Is there a gap in a qubit chain with the moves 001 ↔ 010 and 011 ↔ 110?

Each site of an infinite chain has the states |0⟩, |1⟩, and H = Σhᵢ, where hᵢ acts on 3 consecutive sites as P₁ + P₂ + P₃, with orthogonal projectors on
P₁: |001⟩ − 2|010⟩
P₂: 3|011⟩ − |110⟩
P₃: the span of |100⟩, |101⟩, |111⟩
Bound Δ, the infimum of the positive spectrum over all finite defects and domain walls between zero-energy states.

All bounds are rounded outwards (lower ones down, upper ones up). The percentage width comes from the printed bounds, as does the percentage after “at least”, which is rounded down.

The moves conserve the count N(1). Up to period 3, the repeating pattern on which no term acts is 0.

Upper bounds. H maps a finite defect in such patterns only to other shapes and positions of it, and any positive level among these is at least Δ (z is the Bloch phase per step, tried at ±1). A search of hundreds of defects for low levels gave this example:
- …000 1 000… only hops, in steps of 1. On it 5H = 10 − 2z − 2z⁻¹. At z = 1 this is 6/5.

On 4 sites, h₁+h₂ splits the strings on which it acts into connected classes:
0001 0010 0100: [[1,−2,0], [−2,5,−2], [0,−2,9]]/5, characteristic polynomial (x − 1)(25x² − 50x + 1), eigenvalues (5 − 2√6)/5, 1, (5 + 2√6)/5
0011 0101 0110 1100: [[11,−4,−3,0], [−4,18,0,0], [−3,0,10,−3], [0,0,−3,11]]/10, characteristic polynomial (x − 1)(x − 2)(100x² − 200x + 83), eigenvalues (10 − √17)/10, 1, (10 + √17)/10, 2
0111 1101 (and 2 more with this spectrum): [[19,−3], [−3,11]]/10, eigenvalues 1, 2
1000: 1
1111: 2

On 5 sites, h₁+h₂+h₃ has these classes:
00001 00010 00100 01000: [[1,−2,0,0], [−2,5,−2,0], [0,−2,10,−2], [0,0,−2,9]]/5, characteristic polynomial (x − 1)(25x³ − 100x² + 97x − 2), eigenvalues 0.0211, 1, 1.59, 2.39
00011 00101 00110 01001 01010 01100 11000: [[11,−4,−3,0,0,0,0], [−4,20,0,−4,0,0,0], [−3,0,12,0,−4,−3,0], [0,−4,0,20,−4,0,0], [0,0,−4,−4,26,0,0], [0,0,−3,0,0,20,−3], [0,0,0,0,0,−3,11]]/10, eigenvalues 0.686, 1.00, 1.25, 1.61, …
00111 01011 01101 01110 11001 11010: [[21,−4,−3,0,0,0], [−4,27,0,−3,0,0], [−3,0,20,0,−3,0], [0,−3,0,20,0,−3], [0,0,−3,0,13,−4], [0,0,0,−3,−4,19]]/10, eigenvalues 1, 17/10 (×2), 23/10 (×2), 3
01111 11011 11110: [[29,−3,0], [−3,20,−3], [0,−3,21]]/10, eigenvalues 17/10, 23/10, 3
10000: 1
10001 10010 10100: [[6,−2,0], [−2,10,−2], [0,−2,14]]/5, characteristic polynomial (x − 2)(25x² − 100x + 76), eigenvalues (10 − 2√6)/5, 2, (10 + 2√6)/5
10011 10101 10110 11100: [[21,−4,−3,0], [−4,28,0,0], [−3,0,20,−3], [0,0,−3,21]]/10, characteristic polynomial (x − 2)(x − 3)(100x² − 400x + 383), eigenvalues (20 − √17)/10, 2, (20 + √17)/10, 3
10111 11101: [[29,−3], [−3,21]]/10, eigenvalues 2, 3
11111: 3

A short certificate, checked exactly, is M = {h₁,h₂} + {h₁,h₃} + ΣᵢΣ_P aᵢ(P) Pᵢ ≥ 0, where h = ΣP:
projector | a₁, a₂, a₃ | 1 − Σa
P₁ | −0.32, 0.2, 0.14 | 0.98
P₂ | −1.1, 1, 0.12 | 0.98
P₃ | 0.01, 0.01, 0 | 0.98
The anticommutators have total weight 1 at each distance up to 2, as in H², and farther terms commute and have products ≥ 0. So the translates of M add up to at most H² − 0.98H, and Δ ≥ 0.98.

Lower bounds. Let εₘ be the least nonzero level of m consecutive terms with open ends. Terms more than 2 apart commute, so their products are ≥ 0, and ‖h‖ ≤ 1. Squaring the block and adding its translates, as Knabe did, then gives Δ ≥ (mεₘ − 2²)/(m − 2), which no length below makes positive. More flexibly, a semidefinite program makes Σᵢⱼhᵢhⱼ/(m − |i − j|) − γΣhᵢ/m + Y⊗1 − 1⊗Y ≥ 0 on the block, where Y acts on the excited states of m − 1 terms, within each class of strings that they connect. Over all translates Y cancels and only distant products are missing, so H² ≥ γH and Δ ≥ γ.
m | largest matrix | εₘ ≥ | in the class of | unknowns in Y | γ | seconds
3 | 7 | 0.0210 | 00001 | 27 | 1.19999 | 0.05
4 | 13 | 0.0211 | 000001 | – | not run | 0.01
5 | 24 | 0.0211 | 0000001 | – | not run | 0.01
6 | 46 | 0.0211 | 00000001 | – | not run | 0.02
7 | 86 | 0.0211 | 000000001 | – | not run | 0.04
8 | 166 | 0.0211 | 0000000001 | – | not run | 0.09
9 | 314 | 0.0211 | 00000000001 | – | not run | 0.3

What mattered at m = 3. Each version of that inequality is limited by a worst block state (uncertified), whose products at distance 0, 1, … add up to about the best γ, in units of its energy. With Y = 0 it has 1, 57, 42% of its energy on successive terms, whereas Y forces equal shares.
version | % of its energy in the leading parts of h | products by distance | γ
Y = 0 | P₁: 64, P₃: 36 | 1.000, −1.504, 0.124 | none
full | P₃: 83, P₁: 17 | 1.000, 0.533, −0.333 | 1.19999

So 1.19999 ≤ Δ ≤ 6/5, a width of under 0.001% of the upper bound. The level ε₉ ≤ 0.0212, with ≈0, ≈0, ≈0, ≈0, ≈0, <1, 2, 54, 44% of its energy on successive terms, lies at least 98% below Δ: the ends put it inside the bulk gap.